Casimir inequalities for a spin-(3/2, ½) Heisenberg strip with two sites, one triangle and one square per cell

Each cell n ∈ ℤ has spins aₙ and bₙ of lengths 3/2 and ½ (ħ = 1), and

H = Σₙ [2 (aₙ·bₙ + aₙ·aₙ₊₁ + aₙ·aₙ₊₂) + 3 bₙ·bₙ₊₂].

Bound the ground-state energy per cell, e, in exact rationals by adding angular momenta.

Bounds are rounded outwards (lower ones down, upper ones up), but a fraction's decimal after ≈ is rounded to the nearest. The gap and percentages come from the printed bounds.

Averaged over n, let x = ⟨aₙ·bₙ⟩, y = ⟨aₙ·aₙ₊₁⟩, z = ⟨aₙ·aₙ₊₂⟩ and u = ⟨bₙ·bₙ₊₂⟩, so that e = 2x + 2y + 2z + 3u. A block here is two groups of spins, with one coupling inside each and one between them. The pairs in a group of total length A add up to [A(A + 1) − Σs(s + 1)]/2, and groups of lengths A ≥ B have a scalar product in [−B(A + 1), AB]. A block's lowest level, averaged over its images under the lattice's symmetries, is a linear inequality on the means, and a linear program combines these.

Single bonds give x ≥ −5/4, y ≥ −15/4, z ≥ −15/4 and u ≥ −3/4, so e ≥ −5/2 − 15/2 − 15/2 − 9/4 = −79/4 = −19.75.

Blocks of three spins:
- b₃·(b₁ + a₃) ≥ −½×(2 + 1), so x + u ≥ −3/2 (the last optimum had −2).
- (a₁ + a₂ + a₃)² ≥ 3/4 (spin ½ or more) puts its three pairs' sum at or above (3/4 − 3×15/4)/2, so 2y + z ≥ −21/4 (was −45/4).
- With a₁ + a₃ of length 0, 1, 2 or 3, 2 a₂·(a₁ + a₃) + 5 a₁·a₃ is at least 0 − 75/4 = −75/4, −5 − 55/4 = −75/4, −9 − 15/4 = −51/4 or −12 + 45/4 = −3/4, so 4y + 5z ≥ −75/4 (was −135/4).
- b₃·(b₁ + b₅) ≥ −½×(1 + 1), so u ≥ −1/2 (was −3/4).
Then e = 2(x + u) + (1/3)(2y + z) + (1/3)(4y + 5z) + u ≥ −3 − 7/4 − 25/4 − 1/2 = −23/2 = −11.5. An optimal point is x = −1, y = −5/4, z = −11/4, u = −1/2.

Blocks of four spins:
- a₃·(a₁ + b₃ + a₅) ≥ −3/2×(7/2 + 1), so x + 2z ≥ −27/4.
- b₃·(b₁ + a₃ + b₅) ≥ −½×(5/2 + 1), so x + 2u ≥ −7/4 (was −2).
- With a₂ + a₃ of length 0, 1, 2 or 3, (a₁ + a₄)·(a₂ + a₃) + 2 a₂·a₃ is at least 0 − 15/2 = −15/2, −4 − 11/2 = −19/2, −8 − 3/2 = −19/2 or −12 + 9/2 = −15/2, so 2y + z ≥ −19/4 (was −21/4).
Then e = (1/2)(x + 2z) + (3/2)(x + 2u) + (2y + z) ≥ −27/8 − 21/8 − 19/4 = −43/4 = −10.75. An optimal point is x = −5/4, y = −1, z = −11/4, u = −1/4. Such blocks of five or six gain nothing in x, y, z and u alone.

Bring in the uncoupled p = ⟨aₙ·aₙ₊₃⟩ and q = ⟨aₙ·aₙ₊₄⟩, which must cancel in the end:
- With a₁ + a₂ + a₄ + a₅ of length 0, 1, 2, 3, 4, 5 or 6, 8 a₃·(a₁ + a₂ + a₄ + a₅) + 3 (a₁·a₂ + a₁·a₄ + a₁·a₅ + a₂·a₄ + a₂·a₅ + a₄·a₅) is at least −45/2, −79/2, −99/2, −105/2, −105/2, −99/2 or −87/2, so 22y + 19z + 6p + 3q ≥ −105/2.
- With a₁ + a₂ of length 0, 1, 2 or 3, −4 a₅·(a₁ + a₂) + 3 a₁·a₂ is at least 0 − 45/4 = −45/4, −6 − 33/4 = −57/4, −12 − 9/4 = −57/4 or −18 + 27/4 = −45/4, so 3y − 4p − 4q ≥ −57/4.
- With a₁ + a₅ of length 0, 1, 2 or 3, 2 a₃·(a₁ + a₅) + a₁·a₅ is at least 0 − 15/4 = −15/4, −5 − 11/4 = −31/4, −9 − 3/4 = −39/4 or −12 + 9/4 = −39/4, so 4z + q ≥ −39/4.
- a₁·a₄ ≤ 3/2×3/2, so p ≤ 9/4.
Then e = (x + u) + (x + 2u) + (26/331)(22y + 19z + 6p + 3q) + (30/331)(3y − 4p − 4q) + (42/331)(4z + q) − (36/331)p ≥ −3/2 − 7/4 − 1365/331 − 855/662 − 819/662 − 81/331 = −13435/1324 ≈ −10.1473. An optimal point is x = −5/4, y = −1113/1324, z = −3453/1324, u = −1/4, p = 9/4, q = 903/1324.

Bring in the uncoupled r = ⟨aₙ·bₙ₊₁ + bₙ·aₙ₊₁⟩/2 and t = ⟨aₙ·bₙ₊₂ + bₙ·aₙ₊₂⟩/2, which must cancel in the end:
- With a₁ + a₂ + b₃ + a₄ + a₅ of length ½, 3/2, 5/2, 7/2, 9/2, 11/2 or 13/2, 3 a₃·(a₁ + a₂ + b₃ + a₄ + a₅) + a₁·a₂ + a₁·b₃ + a₁·a₄ + a₁·a₅ + a₂·b₃ + a₂·a₄ + a₂·a₅ + b₃·a₄ + b₃·a₅ + a₄·a₅ is at least −45/4, −69/4, −77/4, −81/4, −81/4, −77/4 or −69/4, so 3x + 8y + 7z + 2p + q + 2r + 2t ≥ −81/4.
- With a₁ + b₃ + a₅ of length ½, 3/2, 5/2 or 7/2, 7 a₃·(a₁ + b₃ + a₅) + 3 (a₁·b₃ + a₁·a₅ + b₃·a₅) is at least −35/4 − 45/4 = −20, −105/4 − 27/4 = −33, −147/4 + 3/4 = −36 or −189/4 + 45/4 = −36, so 7x + 14z + 3q + 6t ≥ −36.
- With a₁ + a₂ of length 0, 1, 2 or 3, −2 a₅·(a₁ + a₂) + a₁·a₂ is at least 0 − 15/4 = −15/4, −3 − 11/4 = −23/4, −6 − 3/4 = −27/4 or −9 + 9/4 = −27/4, so y − 2p − 2q ≥ −27/4.
- With b₁ + b₃ of length 0 or 1, −2 a₂·(b₁ + b₃) + 3 b₁·b₃ is at least 0 − 9/4 = −9/4 or −3 + 3/4 = −9/4, so 3u − 4r ≥ −9/4.
- With a₁ + b₂ of length 1 or 2, −4 a₄·(a₁ + b₂) + 3 a₁·b₂ is at least −6 − 15/4 = −39/4 or −12 + 9/4 = −39/4, so −4p + 3r − 4t ≥ −39/4.
- With a₁ + a₅ of length 0, 1, 2 or 3, −6 b₃·(a₁ + a₅) + a₁·a₅ is at least 0 − 15/4 = −15/4, −3 − 11/4 = −23/4, −6 − 3/4 = −27/4 or −9 + 9/4 = −27/4, so q − 12t ≥ −27/4.
Then e = (38/167)(3x + 8y + 7z + 2p + q + 2r + 2t) + (5/2338)(7x + 14z + 3q + 6t) + (435/334)(x + 2u) + (30/167)(y − 2p − 2q) + (63/668)(4z + q) + (22/167)(3u − 4r) + (4/167)(−4p + 3r − 4t) + (145/4676)(q − 12t) ≥ −1539/334 − 90/1169 − 3045/1336 − 405/334 − 2457/2672 − 99/334 − 39/167 − 3915/18704 = −3285/334 ≈ −9.8353.

All two-group blocks of up to six among nine consecutive spins (ordered a₁, b₁, a₂, …), with 13 unknowns, give e ≥ −9.7799 from 12 inequalities, a separate certificate that is not printed. The uncoupled p, q, r and t were picked with hindsight, by trying subsets of the means in this program's certificate.

From above, take products of blocks in which two groups at full length are coupled to their least total spin. The projection theorem gives the moments, and a bond between blocks has their product. Periods of 1, 2, 3 and 4 cells were searched.
- Single spins, repeated every four cells: point a₁, b₂, b₃, a₄ up and b₁, a₂, a₃, b₄ down. Then x = −3/4, y = (−2×9/4 + 2×9/4)/4 = 0, z = −9/4 and u = −1/4, so e ≤ −27/4 = −6.75.
- Pairs: nothing lower was found.
- Up to four spins, repeated every four cells: couple a₁ + b₃ + a₄ (spin 7/2) with a₃ to total spin 2, pointing up, so that, for example, ⟨a₃·b₃⟩ = −27/28, ⟨a₁·a₃⟩ = −81/28, ⟨bᶻ₃⟩ = 3/7, ⟨aᶻ₁⟩ = 9/7 and ⟨aᶻ₃⟩ = −1; point b₂ up and b₁, a₂, b₄ down. Then x = (−2×9/14 − 3/4 − 27/28)/4 = −3/4, y = (−27/14 + 3/2 − 81/28 + 81/49)/4 = −327/784, z = (−81/28 − 2×27/14 − 9/7)/4 = −225/112 and u = (−2×3/14 − 2×1/4)/4 = −13/56, so e ≤ −2763/392 ≈ −7.0485.

Numerically, weighted clusters of 9 spins certify e ≥ −10.212 (0.6 s for the best cluster tried), and a matrix-product state of bond dimension 32 certifies e ≤ −8.585 (2 s). The gap between the rational bounds −9.7799 (from all two-group blocks) and −2763/392 is 2.73, about 32% of |e| ≈ 8.585.

The matrix-product state has x = −0.9459, y = −0.3736, z = −2.4852, u = −0.3254, p = 0.5792, q = 1.4692, r = 0.0745 and t = 0.6447 (uncertified). Its excess over −3285/334, which includes its own error, is the sum of each inequality's slack times its multiplier:

inequality | slack | multiplier | product
3x + 8y + 7z + 2p + q + 2r + 2t ≥ −81/4 | 1.0931 | 38/167 | 0.2487
7x + 14z + 3q + 6t ≥ −36 | 2.8617 | 5/2338 | 0.0061
x + 2u ≥ −7/4 | 0.1533 | 435/334 | 0.1997
y − 2p − 2q ≥ −27/4 | 2.2796 | 30/167 | 0.4095
4z + q ≥ −39/4 | 1.2784 | 63/668 | 0.1206
3u − 4r ≥ −9/4 | 0.9758 | 22/167 | 0.1285
−4p + 3r − 4t ≥ −39/4 | 5.0779 | 4/167 | 0.1216
q − 12t ≥ −27/4 | 0.4828 | 145/4676 | 0.0150

These products, from the rounded means, add up to 1.2497.

With coupling J on the u bonds, e = 2x + 2y + 2z + Ju. Leaving out the uncoupled pairs, the inequalities above give:

J | optimal x, y, z, u | e ≥
0 to 3 | −5/4, −1, −11/4, −1/4 | −10 − (1/4)J
3 to 8 | −3/4, −7/8, −3, −1/2 | −37/4 − (1/2)J